Four protons and five neutrons in the 0f7/2 shell with a Gaussian force: bounds on the lowest I = 9/2, T = 1/2 level

Four protons and five neutrons occupy one j = 7/2 orbit, a finite basis of 16 states, as in the simplest model of ⁴⁹Cr on a ⁴⁰Ca core. In MeV,
H = −2 n₀ − 0.78 n₁ − 0.85 n₂ − 1.26 n₃ − 0.05 n₄ − 1.62 n₅ + 0.53 n₆ − 3.9 n₇,
where n_J counts the pairs of angular momentum J = 0, …, 7 (isospin 1 for even J, 0 for odd). The pair energies come, scaled and rounded, from an attraction ∝ exp(−r²/μ²) in even partial waves, and a repulsion half as strong in odd ones, with μ = 1.5 in units of the oscillator length. Bound E, the lowest of the 20 levels with total spin I = 9/2 and isospin T = 1/2.

Bounds are rounded outwards (lower ones down, upper ones up), and the certificate's collected terms down. Gaps and percentages come from the printed numbers.

⟨H⟩ depends only on the mean n_J ≥ 0, so minimizing it under any conditions that every state obeys bounds E from below. There are 9·8/2 = 36 pairs, so E ≥ 36·(−3.9) = −140.4. Written as a sum over pairs, T² fixes Y = n₀ + n₂ + n₄ + n₆ at T(T + 1)/2 + 3·9·7/8 = 24. Likewise I² fixes X = 2 n₁ + 6 n₂ + 12 n₃ + 20 n₄ + 30 n₅ + 42 n₆ + 56 n₇ at I(I + 1) + 9·7·j(j + 1) = 99/4 + 3969/4 = 1017. These sum rules give −74.02, at n₀ = 221/14, n₆ = 115/14 and n₇ = 12.

The square of the rank-k multipole operator (k = 2, …, 7) can't be negative. Recoupled into pairs, it is G_k = 9 + 2 Σ R_k(J) n_J ≥ 0, with R_k(J) = −8(−1)^J{7/2 7/2 J; 7/2 7/2 k} (a 6j symbol). The isovector one (k ≥ 1) is G′_k = 27 + 2 (Σ_(J even) − 3 Σ_(J odd)) R_k(J) n_J ≥ 0. The seven holes form pairs too. In a channel of w = 2J + 1 (singlet) or 3(2J + 1) (triplet) states, reordering the operators counts h_J = n_J + w(1 − 2·9/16) ≥ 0 of them, so n₀ ≥ 3/8, n₁ ≥ 3/8, n₂ ≥ 15/8, n₃ ≥ 7/8, n₄ ≥ 27/8, n₅ ≥ 11/8, n₆ ≥ 39/8 and n₇ ≥ 15/8. The SO(5) quasi-spin Casimir gives n₀ = [(9 − v)(13 − v)/4 + t(t + 1) − 3/4]/8 at seniority v and reduced isospin t. State counting allows (v, t) = (3, 3/2), (3, 1/2), (5, 3/2), (5, 1/2) and (7, 1/2), with n₀ = 9/4, 15/8, 11/8, 1 and 3/8, so n₀ ≤ 9/4.

Of these 22 inequalities the minimum violates 13. Each step imposes the violated one that raises the bound most. Only the closest runners-up are named, and bounds come from the unrounded minima.
1. G′₁ = 27 − (126 n₀ − 354 n₁ + 102 n₂ − 234 n₃ + 46 n₄ − 18 n₅ − 42 n₆ + 294 n₇)/63 is −55.1 there. Imposing G′₁ ≥ 0 gives E ≥ −48.42, at n₀ ≈ 10.621, n₁ ≈ 4.017, n₆ ≈ 13.379 and n₇ ≈ 7.983. In its place, G₇ (which was −23) would give −52.99, n₀ ≤ 9/4 would give −61.57 and G′₃ (which was −28) would give −65.28.
2. Imposing n₀ ≤ 9/4 gives E ≥ −40.72, at n₀ = 9/4, n₁ ≈ 4.02, n₂ = 625/64, n₆ = 767/64 and n₇ ≈ 7.98. In its place, G₃ (which was −28) would give −42.05, G₇ (which was −6.1) would give −43.46 and G₅ (which was −16) would give −44.00.
3. Imposing n₅ ≥ 11/8 gives E ≥ −39.65, at n₀ = 9/4, n₁ ≈ 3.36, n₂ = 625/64, n₅ = 11/8, n₆ = 767/64 and n₇ ≈ 7.27. In its place, n₄ ≥ 27/8 would give −39.83.
4. G₃ = 9 − (462 n₀ + 286 n₁ + 22 n₂ − 186 n₃ − 202 n₄ + 6 n₅ + 238 n₆ − 98 n₇)/231 is −9.9 there. Imposing G₃ ≥ 0 gives E ≥ −38.71, at n₀ = 9/4, n₂ ≈ 8.51, n₃ ≈ 4.12, n₄ ≈ 2.05, n₅ = 11/8, n₆ ≈ 11.19 and n₇ ≈ 6.51. In its place, n₄ ≥ 27/8 would give −38.76.
5. G₇ = 9 − (12870 n₀ − 10010 n₁ + 6006 n₂ − 2730 n₃ + 910 n₄ − 210 n₅ + 30 n₆ − 2 n₇)/6435 is −1.99 there. Imposing G₇ ≥ 0 gives E ≥ −38.36, at n₀ = 9/4, n₁ = 37/32, n₂ ≈ 7.382, n₃ ≈ 2.699, n₄ ≈ 3.900, n₅ = 11/8, n₆ ≈ 10.468 and n₇ ≈ 6.770. In its place, n₄ ≥ 27/8 would give −38.46.
Now all 22 hold. For a certificate, subtract the conditions with rounded multipliers, collect terms, and give all 36 pairs the lowest coefficient:
H ≥ H − 0.3725 G′₁ − 0.4701 (9/4 − n₀) − 0.8534 h₅ − 0.1411 G₃ − 0.1745 G₇ − 2.844 (Y − 24) − 0.01385 (X − 1017)
≥ 69.5592 − 2.9977 n₀ − 2.9976 n₁ − 2.9977 n₂ − 2.9975 n₃ − 2.9978 n₄ − 2.9974 n₅ − 2.9979 n₆ − 2.9972 n₇
≥ 69.5592 − 36·2.9979 ≥ −38.37. The unrounded certificate, which isn't printed, proves the stronger −38.36.
Leaving out one group at a time, the linear program falls to −45.34 without the G′_k, to −39.53 without the hole pairs, to −38.94 without seniority and to −38.68 without the odd-rank G_k, and can spare the even-rank G_k.

Trial states in this sector bound E from above. One of greatest G₂, with n_J ≈ 1.23, 1.42, 6.41, 2.29, 6.39, 2.40, 9.98, 5.88, gives E ≤ −33.75. The best I = 9/2, T = 1/2 vector in 212 determinants (30 ms), with n_J ≈ 1.49, 1.27, 5.89, 2.30, 6.94, 2.53, 9.68, 5.90, gives E ≤ −34.20. The best vector's excess of 4.17 MeV over −38.37 comes from the certificate's terms (multiplier times value in the unrounded state), led by 0.3725·4.74 for G′₁ (42%), 0.8534·1.15 for h₅ (24%), 0.1411·4.27 for G₃ (14%), 0.1745·2.53 for G₇ (11%) and 0.4701·0.758 for (9/4 − n₀) (9%).

For O of the form a†a†a† (T1) or a†a†a (T2), the three-body terms of O†O + OO† ≥ 0 cancel, which leaves 37 matrix conditions on the n_J, of size ≤ 8. Step 5 violates 22, above all T2 at rank 1/2 and isospin 1/2. That one implies −79 n₀ − 18 n₁ − 10 n₂ + 30 n₃ + 126 n₄ + 34 n₅ − 81 n₆ + 36 n₇ ≥ 0, where step 5 has −257, and this cut alone gives −38.00. With all 37, a minimum (uncertified) has n_J ≈ 2.25, 1.26, 5.93, 2.21, 5.81, 2.37, 10.02, 6.15.
conditions | E ≥ | gap | time
sum rules | −74.02 | 766% | <1 ms
linear program | −38.36 | 80% | 1 ms
+ T1 | −37.62 | 66% | 20 ms
+ T2 | −36.13 | 37% | 40 ms
Gaps to the upper bound are shares of the 5.20 MeV of binding below −29.00, the mean energy of all T = 1/2 states. So −36.13 ≤ E ≤ −34.20 MeV, with the lower bound from the T2 row, whose own certificate isn't printed.

For 9 nucleons and I = 9/2, each isospin has its own value of Y, and so its own two lower bounds and upper bound:
T | levels | linear program | + T1, T2 | E ≤
1/2 | 20 | −38.36 | −36.13 | −34.20
3/2 | 14 | −33.92 | −31.49 | −29.25
5/2 | 3 | −26.27 | −23.07 | −20.50
This proves that T = 1/2 lies lowest, by at least 2.71 MeV.